Ising model on the lattice of corner-sharing octahedra, with J₁, J₂′ and h

The infinite lattice of corner-sharing octahedra consists of the integer points (x, y, z) with exactly one odd coordinate, with metric R² = x² + y² + z². Each site has a spin σ = ±1, and H = Σ J σᵢσⱼ − Σ h σᵢ, counting each pair once, with couplings labelled by symmetry class.

class | R² | example | pairs per site
1 | 2 | (1,0,0) to (0,1,0) | 4
2′ | 4 | (−1,0,0) to (1,0,0), ends share 4 class-1 neighbours | 1

Bound the ground-state energy per site, E₀, for (J₁, J₂′, h) = (1, 1, 7), (3, 2, 1), (−3, 1, 1) and (2, −1, 1).

With spatial averages M = ⟨σ⟩ and C = ⟨σᵢσⱼ⟩, the energy per site is E = 4J₁C₁ + J₂′C₂′ − hM. An inequality that holds in every state of a small cluster can be averaged over all the cluster's symmetry images. That makes it a linear constraint on these moments in any configuration, periodic or not. Below, a, b, c, … are the values on a cluster's sites, in order, and brackets give the classes of their pairs. Each step adds a constraint that the last optimum violates, and minimizes E again. The steps were picked from a wider search, with the final certificate known.

For (1, 1, 7), E = −7M + 4C₁ + C₂′. Term by term, E ≥ −12 at the moments (M, C₁, C₂′) = (1, −1, −1).
On the pair a (1,0,0), b (0,1,0) [in class 1], L₁ = ⟨(1−a)(1−b)⟩ = 1 − 2M + C₁ ≥ 0. It was −2 at the last optimum; now linear programming gives E ≥ −5 at (0, −1, −1).
On the equilateral triangle a (1,0,0), b (0,1,0), c (0,0,1) [all pairs in class 1], ⟨(a+b+c)²⟩ = 3 + 6C₁ ≥ 1, as the sum is odd, so L₂ = 1 + 3C₁ ≥ 0. It was −2; now E ≥ −14/3 at (1/3, −1/3, −1).
On (−1,0,0), (1,0,0) [in class 2′], L₃ = ⟨(1−a)(1−b)⟩ = 1 − 2M + C₂′ ≥ 0. It was −2/3; now E ≥ −4 at (1/3, −1/3, −1/3).
On the tetrahedron a (−1,0,0), b (1,0,0), c (0,1,0), d (0,0,1) [ac, ad, bc, bd, cd in class 1; ab in 2′], ⟨(a+b+c+d−1)²⟩ = 5 − 8M + 10C₁ + 2C₂′ ≥ 1, so L₄ = 2 − 4M + 5C₁ + C₂′ ≥ 0. It was −4/3; now E ≥ −7/2 at (1/2, 0, 0).
On a (0,−1,0), b (−1,0,0), c (1,0,0), d (0,1,0), e (0,0,1) [ab, ac, ae, bd, be, cd, ce, de in 1; ad, bc in 2′], ⟨(a+b+c+d+e−2)²⟩ = 9 − 20M + 16C₁ + 4C₂′ ≥ 1, so L₅ = 2 − 5M + 4C₁ + C₂′ ≥ 0. It was −1/2; now E ≥ −16/5 at (3/5, 1/5, 1/5).
On the regular octahedron a (0,0,−1), b (0,−1,0), c (−1,0,0), d (1,0,0), e (0,1,0), f (0,0,1) [ab, ac, ad, ae, bc, bd, bf, ce, cf, de, df, ef in 1; af, be, cd in 2′], ⟨(a+b+c+d+e+f−3)²⟩ = 15 − 36M + 24C₁ + 6C₂′ ≥ 1, so L₆ = 7 − 18M + 12C₁ + 3C₂′ ≥ 0. It was −4/5; now E ≥ −3 at (2/3, 1/3, 1/3).
The certificate is E + 3 = L₁ + (1/4)L₃ + (1/4)L₆, in which no term is negative. From above, a search of periodic cells suggests σ = −1 only at (1,0,0), with periods (2,2,0), (2,0,2), (0,2,2) (6-site cell). Per cell 8 of 24 and 2 of 6 pairs are antiparallel, which matches the optimum, so E₀ = −3.
Relative to the ordering energy (a uniformly random configuration’s energy minus this one’s), 3, the gap went 300%, 67%, 56%, 33%, 17%, 6.7%, 0, and dropping one constraint reopens it to 11% (L₁), 11% (L₃) or 6.7% (L₆). For general couplings the multipliers are h − 4J₁ − 2J₂′ on L₁, (2J₂′ + h − 8J₁)/4 on L₃ and (8J₁ + 2J₂′ − h)/12 on L₆. Varying h alone, the proof holds for 6 ≤ h ≤ 10. Below 6 the structure is beaten by σ = −1 only where y ≡ 1 mod 2 (3-site cell), with moments (1/3, −1/3, 1). Above 10 it is beaten by σ = +1 everywhere, with moments (1, 1, 1).

For (3, 2, 1), E = −M + 12C₁ + 2C₂′. With L₁ to L₆, E ≥ −35/6 at (−1/6, −1/3, −1).
On (−1,0,0), (1,0,0), (0,1,0) [ac, bc in 1; ab in 2′], (a+b+c)² ≥ 1 gives L₇ = 1 + 2C₁ + C₂′ ≥ 0. It was −2/3; now E ≥ −14/3 at (0, −1/3, −1/3).
On the sites of L₅, ⟨(a+b+c+d+e)²⟩ = 5 + 16C₁ + 4C₂′ ≥ 1, so L₈ = 1 + 4C₁ + C₂′ ≥ 0. It was −2/3; now E ≥ −7/2 at (1/6, −1/3, 1/3).
On the sites of L₆, ⟨(a+b+c+d+e+f−1)²⟩ = 7 − 12M + 24C₁ + 6C₂′ ≥ 1, so L₉ = 1 − 2M + 4C₁ + C₂′ ≥ 0. It was −1/3; now E ≥ −10/3 at (0, −1/3, 1/3).
The certificate is E + 10/3 = (4/3)L₂ + (3/2)L₈ + (1/2)L₉. Take σ = −1 only at (1,0,0), (0,1,0), (0,1,2), with periods (2,2,0), (2,0,2), (0,2,2) (6-site cell). Per cell 16 of 24 and 2 of 6 pairs are antiparallel, which matches the optimum, so E₀ = −10/3.
Relative to the ordering energy, 10/3, the gap went 75%, 40%, 5.0%, 0, and dropping one constraint reopens it to 20% (L₂), 30% (L₈) or 5.0% (L₉). The simpler choice of σ = −1 only where y ≡ 1 mod 2 (3-site cell) has moments (1/3, −1/3, 1), so the certificate's nonzero term is L₈ = 2/3, and it lies (3/2)·(2/3) = 1 above the lower bound.

For (−3, 1, 1), E = −M − 12C₁ + C₂′. With L₁ to L₉, E ≥ −13 at (0, 1, −1).
On the sites of L₇, (a+b−c)² ≥ 1 gives L₁₀ = 1 − 2C₁ + C₂′ ≥ 0. It was −2; now E ≥ −12 at (1, 1, 1).
The certificate is E + 12 = (1/2)L₃ + (1/2)L₁₀ + 11(1 − C₁). Take σ = +1 everywhere. Per cell 0 of 12 and 0 of 3 pairs are antiparallel, which matches the optimum, so E₀ = −12.
Relative to the ordering energy, 12, the gap went 8.3%, 0, and dropping one constraint reopens it to 8.3% (L₁₀). Dropping just L₃ costs nothing. For general couplings the multipliers are h/2 on L₃, (2J₂′ − h)/2 on L₁₀ and h − 4J₁ − 2J₂′ on (1 − C₁). Varying h alone, the proof holds for 0 ≤ h ≤ 2.

For (2, −1, 1), E = −M + 8C₁ − C₂′. With L₁ to L₁₀, E ≥ −4 at (1/3, −1/3, 1).
The certificate is E + 4 = (1/2)L₁ + (5/2)L₂ + (1 − C₂′). Take σ = −1 only where y ≡ 1 mod 2 (3-site cell). Per cell 8 of 12 and 0 of 3 pairs are antiparallel, which matches the optimum, so E₀ = −4.
Relative to the ordering energy, 4, dropping one constraint reopens the gap to 25% (L₂). Dropping just L₁ costs nothing. As M = 1/3 − (1/2)L₁ + (1/6)L₂, any configuration within ε of E₀ has 1/3 − ε ≤ M ≤ 1/3 + (1/15)ε.

The searches whose results were kept took 0.4 s.